The best shape of cluster for the ionic Hubbard model on a chain with four-rings and four sites per cell at n = 3/4

Spin-½ electrons move on an infinite one-dimensional lattice with sites A, B, C and D in each cell. Each cell's bonds, with the far end's cell offset in brackets, are of three types:
  α: A–B, A–C
  β: B–D, C–D
  γ: C–D(1), D–B(1)
Coordination numbers are 2 for A, 3 for B and C, and 4 for D.

  H = −Σ_bonds t T_ij + Σ_sites [U d_i + ε n_i],

with T_ij = Σ_σ (c†_iσ c_jσ + h.c.), n_i = n_i↑ + n_i↓ and d_i = n_i↑ n_i↓. Here t = 1 and U = 4; ε = 2 on A and D; ε = −2 on B and C. There are n = 3/4 electrons per site, or 3 per cell, and e is the ground-state energy per site.

Which of these clusters of four sites gives the highest lower bound on e? Sites are named by position, so B1 is site B of cell 1.
  (a) A0 C0 D0 D1
  (b) A0 C0 B1 D1
  (c) A0 C0 D0 B1

Bounds are rounded outwards (lower ones down, upper ones up). Gaps come from the printed numbers.

Averaging a ground state over the lattice's symmetries keeps its energy and gives equivalent terms equal means. The equivalent sites are B ~ C. So if a cluster operator h has the same total coefficient, for each type of term, as one cell of H − μ Σ n_i, then 4e − 3μ = ⟨h⟩, which is at least the lowest level λ of h over all sectors of particle number and Sᶻ. Each bound has its own best μ, and a cluster's means refer to a mixture of the lowest states of h with the right density. A cell has two α bonds, two β bonds and two γ bonds, so with the sites numbered as listed, equal weights are:
cluster | bonds | shape | weight of a bond (α, β, γ) | of a site (A, B, D)
(a) | α 12, β 23, γ 24 | star | 2, 2, 2 | 1, 2, 1/2
(b) | α 12, β 34, γ 24 | path | 2, 2, 2 | 1, 1, 1
(c) | α 12, β 23, γ 34 | path | 2, 2, 2 | 1, 1, 1

Upper bounds come from trial states. Uncorrelated sites, filled at random so as to minimize just the on-site terms, have energy −0.5. A Hartree–Fock state (local spins up to 0.30, a net spin of 0.12 per site) gives e ≤ −1.3636. Matrix-product states of bond dimension 16, 40 and 100 give e ≤ −1.4047, −1.4115 and −1.4125, the last with Sᶻ = 1/2 per cell. A gap is the distance from a lower bound to −1.4125, relative to the energy −0.5 + 1.4125 = 0.9125 gained over the uncorrelated sites.

Each bound is at its best μ. N lists the particle numbers in one optimal mixture, with uncertified probabilities.
cluster | equal weights | optimized weights | gap | N | seconds
(a) | −1.9395 | −1.9395 | 58% | 2 | <0.1
(b) | −1.9302 | −1.8959 | 53% | 3 | <0.1
(c) | −1.9302 | −1.8959 | 53% | 3 | <0.1

Clusters (b) and (c) tie for best either way.

The weights of (a), at μ = 1.35, round to
  h = −2 T_12 − 2 T_23 − 2 T_24 + 4 d_1 + 8 d_2 + 2 d_3 + 2 d_4 + 0.65 n_1 − 6.7 n_2 + 0.32 n_3 + 0.33 n_4.
With 0, 1, 2, … electrons the lowest levels are about 0.00, −8.11, −11.808, −11.28, −10.47, −8.61, −5.87, −0.92, 5.20. The proved minimum gives e ≥ [−11.8079 + 1.35 × 3]/4 ≥ −1.9395.

For (b), at μ = 0, h is the sum over rows of the coefficient times the average of the operators.
operators | equal share | mean at equal shares (uncertified) | optimized coefficient, rounded
d_i on B and C, total 8:
  d_2 | 1/2 | 0.31 | 6.43
  d_3 | 1/2 | 0.09 | 1.57
n_i on B and C, total −4:
  n_2 | 1/2 | 1.20 | −3.32
  n_3 | 1/2 | 1.01 | −0.68
The terms that leave no choice add −2 T_12 − 2 T_34 − 2 T_24 + 4 d_1 + 4 d_4 + 2 n_1 + 2 n_4.
The levels are about 0.00, −4.63, −6.97, −7.583, −7.42, −3.96, 0.95, 8.03, 16.00. The proved minimum gives e ≥ −7.5835/4 ≥ −1.8959. Equal weights let ⟨d_2⟩ exceed ⟨d_3⟩ by 0.22, and the optimum brings both to about 0.21.

The gap 0.4834 of (b) splits among the terms of H by the difference of their uncertified means:
term | coefficient per site | mean in the bound | in the best trial state | part of the gap
T_ij on α bonds | −0.5 | 1.0266 | 0.8242 | 0.101
T_ij on β bonds | −0.5 | 1.2235 | 0.6939 | 0.265
T_ij on γ bonds | −0.5 | 1.0368 | 0.5937 | 0.222
d_i on A | 1 | 0.0079 | 0.0080 | 0.0001
d_i on B and C | 2 | 0.2059 | 0.2260 | 0.040
d_i on D | 1 | 0.0390 | 0.0159 | −0.023
n_i on A | 0.5 | 0.2747 | 0.3067 | 0.016
n_i on B and C | −1 | 1.1055 | 1.1663 | −0.061
n_i on D | 0.5 | 0.5143 | 0.3608 | −0.077

Two shapes can share H, each adding its own λ. Pairing (b) with (a) gives −1.8769 and with (c) −1.8871.

Result: −1.8769 ≤ e ≤ −1.4125, a gap of 51%. The lower bound comes from pairing (b) with (a), by a separate certificate that is not shown. The best mean-field energy found, −1.3636, is too high by 0.0489 to 0.5133.

With U tripled, the optimized bounds become (a) −1.2233, (b) −1.3580 and (c) −1.3580, so now (a) is best.